Cutting a ring of 16 sites into fragments: lower bounds in the attractive Hubbard model

The 16 sites have one orbital each, and the 16 bonds are 1–2–…–16 and 1–16. The Hamiltonian is H = −t Σ hᵢⱼ + U Σ nᵢ↑nᵢ↓, where hᵢⱼ = Σσ (c†ᵢσ cⱼσ + h.c.) hops along a bond. Here t = 1 and U = −6, so energies are in units of t.

We bound E₀, the lowest energy of this finite lattice model with 16 electrons, using interacting pieces of at most four sites.

Bounds are rounded outwards (lower ones down, upper ones up, after a tiny safety margin that can shift even round values). Gaps and percentages come from the printed numbers.

From above, the best determinant found gives −53.185 and a matrix-product state of bond dimension 200 gives E₀ ≤ −54.751, with a hopping energy of −12.4. For a lower bound, put xᵢ = nᵢ − 1 and qᵢ = xᵢ²/2. Since Σxᵢ = 0, the on-site terms equal −6Σqᵢ. If H is cut into pieces, E₀ is at least the sum of their lowest eigenvalues, each taken over all electron numbers N and spins S (Anderson's bound).

Start with the bonds. Each term is shared equally among those of the 16 pieces that contain it. Like pieces share a row.

piece | how many | N, S | energy ≥
−h₁₂ − 3(q₁ + q₂) | 16 | 2, 0 | −4.0001

So E₀ ≥ −16×4.0001 = −64.0016.

The next table tunes the shares, then adds a free-electron piece that spans the whole graph (its minimum is −Σ|one-electron levels|), and then lets overlapping pieces trade terms Sᵢ·Sⱼ, xᵢxⱼ and longer hops that cancel in the sum.

pieces | how many | sites in each | equal | tuned | free piece | trades | gap/hopping energy | seconds
bonds | 16 | 2 | −64.01 | −64.01 | −62.78 | −62.78 | 65% | 0.06
stars (a site and its neighbours) | 16 | 3 | −57.89 | −56.57 | −56.57 | −56.57 | 15% | 0.2
connected sets of four | 16 | 4 | −57.58 | −55.87 | −55.87 | −55.76 | 8.1% | 0.3

For the connected sets of four, the three steps remove 60%, 0% and 4% of the equal shares' gap.

Here is a whole certificate on the connected sets of four, with the shares from the column “trades” rounded. Copies are images under the symmetries of H. A piece's slack is its mean in the symmetry-averaged trial state less its bound.

piece | copies | N, S | energy ≥ | slack
−0.27(h₁₂ + h₃₄) − 0.04h₁₄ − 0.42h₂₃ + 0.04(q₁ + q₄) − 3.04(q₂ + q₃) − 0.02(x₁x₂ + x₃x₄) + 0.04x₂x₃ − 0.3(S₁·S₂ + S₃·S₄) + 0.6S₂·S₃ | 16 | 4, 0 | −3.426 | 0.039
−0.04(h₁₂ + h₁,₁₆ + h₂₃ + h₃₄ + h₄₅ + h₅₆ + h₆₇ + h₇₈ + h₈₉ + h₉,₁₀ + h₁₀,₁₁ + h₁₁,₁₂ + h₁₂,₁₃ + h₁₃,₁₄ + h₁₄,₁₅ + h₁₅,₁₆) + 0.04(h₁₄ + h₁,₁₄ + h₂₅ + h₂,₁₅ + h₃₆ + h₃,₁₆ + h₄₇ + h₅₈ + h₆₉ + h₇,₁₀ + h₈,₁₁ + h₉,₁₂ + h₁₀,₁₃ + h₁₁,₁₄ + h₁₂,₁₅ + h₁₃,₁₆) | 1 | free | −1.044 | 0.489

So E₀ ≥ −16×3.426 − 1.044 = −55.860. The slacks of all copies add up to 1.113, which is this certificate's gap up to rounding, and 56% of that lies in the piece on {1, 2, 3, 4} and its images. The best entry in the table of all the cuts gives −55.76 ≤ E₀ ≤ −54.751.